Order of two Bloch levels at M in a hexagonal lattice with plane group p31m

A particle in the infinite continuum has H = −∇² + V, with

V = −0.6 C₁ − 0.5 C₂ − 0.4 C₃ + 0.2 C₄
C₁ = cos x + cos y + cos(x − y)
C₂ = cos(2x − y) + cos(x − 2y) + cos(x + y)
C₃ = sin(2x − y) − sin(x − 2y) − sin(x + y)
C₄ = cos(3x − 2y) + cos(3x − y) + cos(2x − 3y) + cos(2x + y) + cos(x − 3y) + cos(x + 2y)

The coordinates are the phases bᵢ·r of the cell's reciprocal basis, so ∇² = ∂x² + ∂x∂y + ∂y², with energies in units of ħ²b₁²/2m. Reciprocal vectors G = (h, j) have integer entries, and |G|² = h² + hj + j².

At Bloch vector k = (1/2, 0), sector A is even under (x, y) → (−x, −x + y). Sector B is odd under (−x, −x + y). Bound their lowest levels, E_A and E_B, and Δ = E_B − E_A.

Bounds are rounded outwards (lower ones down, upper ones up), and each term in a sum's upper bound is rounded up. Percentages, and bounds on Δ for this V, come from the printed numbers.

Term by term V ≥ −(0.6×3 + 0.5×3 + 0.4×3 + 0.2×6) = −5.7, and subdividing the cell proves V ≥ v = −2.33.

Sector A has symmetrized waves of kinetic energy 0.25, 0.75, 0.75, …, of which 14 are needed.

function | kinetic energy t | mean square
f₁ = cos(x/2) | 0.25 | 1/2
f₂ = cos(x/2 − y) | 0.75 | 1/2
f₃ = cos(3x/2 − y) + cos(x/2 + y) | 1.75 | 1
f₄ = sin(3x/2 − y) − sin(x/2 + y) | 1.75 | 1
f₅ = cos(3x/2) | 2.25 | 1/2
f₆ = cos(3x/2 − 2y) + cos(x/2 − 2y) | 3.25 | 1
f₇ = sin(3x/2 − 2y) + sin(x/2 − 2y) | 3.25 | 1
f₈ = cos(5x/2 − y) + cos(3x/2 + y) | 4.75 | 1
f₉ = sin(5x/2 − y) − sin(3x/2 + y) | 4.75 | 1
f₁₀ = cos(5x/2 − 2y) + cos(x/2 + 2y) | 5.25 | 1
f₁₁ = cos(3x/2 − 3y) | 6.75 | 1/2
f₁₂ = cos(5x/2 − 3y) + cos(x/2 − 3y) | 7.75 | 1
f₁₃ = cos(7x/2 − 2y) + cos(3x/2 + 2y) | 9.25 | 1
f₁₄ = cos(7x/2 − y) + cos(5x/2 + y) | 9.75 | 1

C₁f₁ = (1/2) f₁ + f₂ + (1/2) f₃ + (1/2) f₅
C₂f₁ = (1/2) f₃ + (1/2) f₆ + (1/2) f₈
C₃f₁ = (1/2) f₄ − (1/2) f₇ + (1/2) f₉
C₄f₁ = (1/2) f₈ + (1/2) f₁₀ + f₁₁ + (1/2) f₁₂ + (1/2) f₁₃ + (1/2) f₁₄
Vf₁ = −0.3 f₁ − 0.6 f₂ − 0.55 f₃ − 0.2 f₄ − 0.3 f₅ − 0.25 f₆ + 0.2 f₇ − 0.15 f₈ − 0.2 f₉ + 0.1 f₁₀ + 0.2 f₁₁ + 0.1 f₁₂ + 0.1 f₁₃ + 0.1 f₁₄

So f₁ has energy θ = 0.25 − 0.3 = −0.05, and squared couplings (after normalization) w₂ = 0.6² = 0.36, w₃ = 0.55²×2 = 0.605, w₄ = 0.2²×2 = 0.08, w₅ = 0.3² = 0.09, w₆ = 0.25²×2 = 0.125, w₇ = 0.2²×2 = 0.08, w₈ = 0.15²×2 = 0.045, w₉ = 0.2²×2 = 0.08, w₁₀ = 0.1²×2 = 0.02, w₁₁ = 0.2² = 0.04, w₁₂ = 0.1²×2 = 0.02, w₁₃ = 0.1²×2 = 0.02 and w₁₄ = 0.1²×2 = 0.02. Orthogonal to f₁, H ≥ t + v ≥ 0.75 − 2.33 = −1.58. By the Schur complement, any E below −1.58 with Σ w/(t + v − E) ≤ θ − E is a lower bound. At E = −1.9 the sum is 0.36/0.32 + 0.685/1.32 + 0.09/1.82 + 0.205/2.82 + 0.125/4.32 + 0.02/4.82 + 0.04/6.32 + 0.02/7.32 + 0.02/8.82 + 0.02/9.32 ≤ 1.125 + 0.519 + 0.050 + 0.073 + 0.029 + 0.005 + 0.007 + 0.003 + 0.003 + 0.003 = 1.817, and θ − E = 1.85, so E_A ≥ −1.9. Temple's inequality gives nothing from f₁, since −1.58, the bound on the sector's second level, doesn't exceed θ. V averages −0.25 in f₂, so f₁ + u f₂ has energy (−0.05 − 1.2 u + 0.5 u²)/(1 + u²), and u = 0.64 gives E_A ≤ −0.43.

Sector B starts at t = 0.25, 1.75, 1.75, …, of which twelve are needed.

function | t | mean square
g₁ = sin(x/2) | 0.25 | 1/2
g₂ = cos(3x/2 − y) − cos(x/2 + y) | 1.75 | 1
g₃ = sin(3x/2 − y) + sin(x/2 + y) | 1.75 | 1
g₄ = sin(3x/2) | 2.25 | 1/2
g₅ = cos(3x/2 − 2y) − cos(x/2 − 2y) | 3.25 | 1
g₆ = sin(3x/2 − 2y) − sin(x/2 − 2y) | 3.25 | 1
g₇ = cos(5x/2 − y) − cos(3x/2 + y) | 4.75 | 1
g₈ = sin(5x/2 − y) + sin(3x/2 + y) | 4.75 | 1
g₉ = sin(5x/2 − 2y) + sin(x/2 + 2y) | 5.25 | 1
g₁₀ = sin(5x/2 − 3y) − sin(x/2 − 3y) | 7.75 | 1
g₁₁ = sin(7x/2 − 2y) + sin(3x/2 + 2y) | 9.25 | 1
g₁₂ = sin(7x/2 − y) + sin(5x/2 + y) | 9.75 | 1

C₁g₁ = −(1/2) g₁ + (1/2) g₃ + (1/2) g₄
C₂g₁ = −(1/2) g₃ + (1/2) g₆ + (1/2) g₈
C₃g₁ = (1/2) g₂ + (1/2) g₅ − (1/2) g₇
C₄g₁ = −(1/2) g₈ − (1/2) g₉ + (1/2) g₁₀ + (1/2) g₁₁ + (1/2) g₁₂
Vg₁ = 0.3 g₁ − 0.2 g₂ − 0.05 g₃ − 0.3 g₄ − 0.2 g₅ − 0.25 g₆ + 0.2 g₇ − 0.35 g₈ − 0.1 g₉ + 0.1 g₁₀ + 0.1 g₁₁ + 0.1 g₁₂

Here θ = 0.25 + 0.3 = 0.55, and w₂ = 0.2²×2 = 0.08, w₃ = 0.05²×2 = 0.005, w₄ = 0.3² = 0.09, w₅ = 0.2²×2 = 0.08, w₆ = 0.25²×2 = 0.125, w₇ = 0.2²×2 = 0.08, w₈ = 0.35²×2 = 0.245, w₉ = 0.1²×2 = 0.02, w₁₀ = 0.1²×2 = 0.02, w₁₁ = 0.1²×2 = 0.02 and w₁₂ = 0.1²×2 = 0.02. E must stay below 1.75 − 2.33 = −0.58. At E = −0.69 the sum is 0.085/0.11 + 0.09/0.61 + 0.205/1.61 + 0.325/3.11 + 0.02/3.61 + 0.02/6.11 + 0.02/7.61 + 0.02/8.11 ≤ 0.773 + 0.148 + 0.128 + 0.105 + 0.006 + 0.004 + 0.003 + 0.003 = 1.170, and θ − E = 1.24, so E_B ≥ −0.69. Temple fails, as −0.58 ≤ θ. V averages −0.25 in g₈, so g₁ + u g₈ has energy (0.55 − 1.4 u + 9 u²)/(1 + 2 u²), and u = 0.087 gives E_B ≤ 0.49.

So far −0.26 ≤ Δ ≤ 2.39, which leaves the order open. Now let P project on a sector's n functions of least kinetic energy, listed above or not. Ritz's upper bound ignores the rest. Schur's lower bound keeps the couplings to them, but lowers V to −2.33 among them. Aronszajn's lowers W = V + 2.33 ≥ 0 to WP(PWP)⁻¹PW, and also bounds the second level, which Temple's inequality needs.

sector | n | Ritz (upper) | Schur | Aronszajn | Temple | (upper − best lower)/splitting | time
A | 1 | −0.05 | −1.90 | −1.64 | no bound | 133% | 3 ms
A | 3 | −0.44 | −1.59 | −1.23 | no bound | 66% | 4 ms
A | 8 | −0.962 | −1.020 | −1.012 | −1.156 | 4.2% | 4 ms
A | 19 | −0.9964 | −0.9993 | −0.9992 | −1.0186 | 0.23% | 5 ms
A | 45 | −0.9989024 | −0.9989119 | −0.9989116 | −0.9990630 | 0.00077% | 8 ms
B | 1 | 0.55 | −0.69 | −0.63 | no bound | 99% | 3 ms
B | 3 | 0.49 | −0.46 | −0.27 | no bound | 64% | 6 ms
B | 8 | 0.240 | 0.161 | 0.176 | −0.067 | 5.4% | 4 ms
B | 19 | 0.19822 | 0.19719 | 0.19721 | 0.18201 | 0.084% | 4 ms
B | 43 | 0.1973239 | 0.1973211 | 0.1973211 | 0.1972392 | 0.00023% | 7 ms

Hence 1.1962235 ≤ Δ ≤ 1.1962355, and A is lower. Among all the levels at this k (uncertified), E_A is band 1 and E_B is band 2.

First-order perturbation theory gives Δ = 0.6. Second order gives −0.05 − 0.36/0.5 − 0.685/1.5 − 0.09/2 − 0.205/3 − 0.125/4.5 − 0.02/5 − 0.04/6.5 − 0.02/7.5 − 0.02/9 − 0.02/9.5 ≈ −1.385 for A, which is provably too low, by about 32% of |Δ|. For B it gives 0.55 − 0.085/1.5 − 0.09/2 − 0.205/3 − 0.325/4.5 − 0.02/5 − 0.02/7.5 − 0.02/9 − 0.02/9.5 ≈ 0.297, which is provably too high, by about 8.3% of |Δ|.

By Hellmann–Feynman, ⟨C⟩ is a level's slope in that term's amplitude. The means in the converged states are uncertified, and the last column is proved.

term | mean in f₁ | in state A | in g₁ | in state B | Δ without the term
C₁ | 1/2 | 2.10 | −1/2 | 0.52 | [−0.0554, −0.0553]
C₂ | 0 | 1.04 | 0 | 0.03 | [0.727, 0.728]
C₃ | 0 | 0.09 | 0 | 0.40 | [1.25, 1.26]
C₄ | 0 | 0.47 | 0 | −0.47 | [1.41, 1.42]

Removing C₁ reverses the order.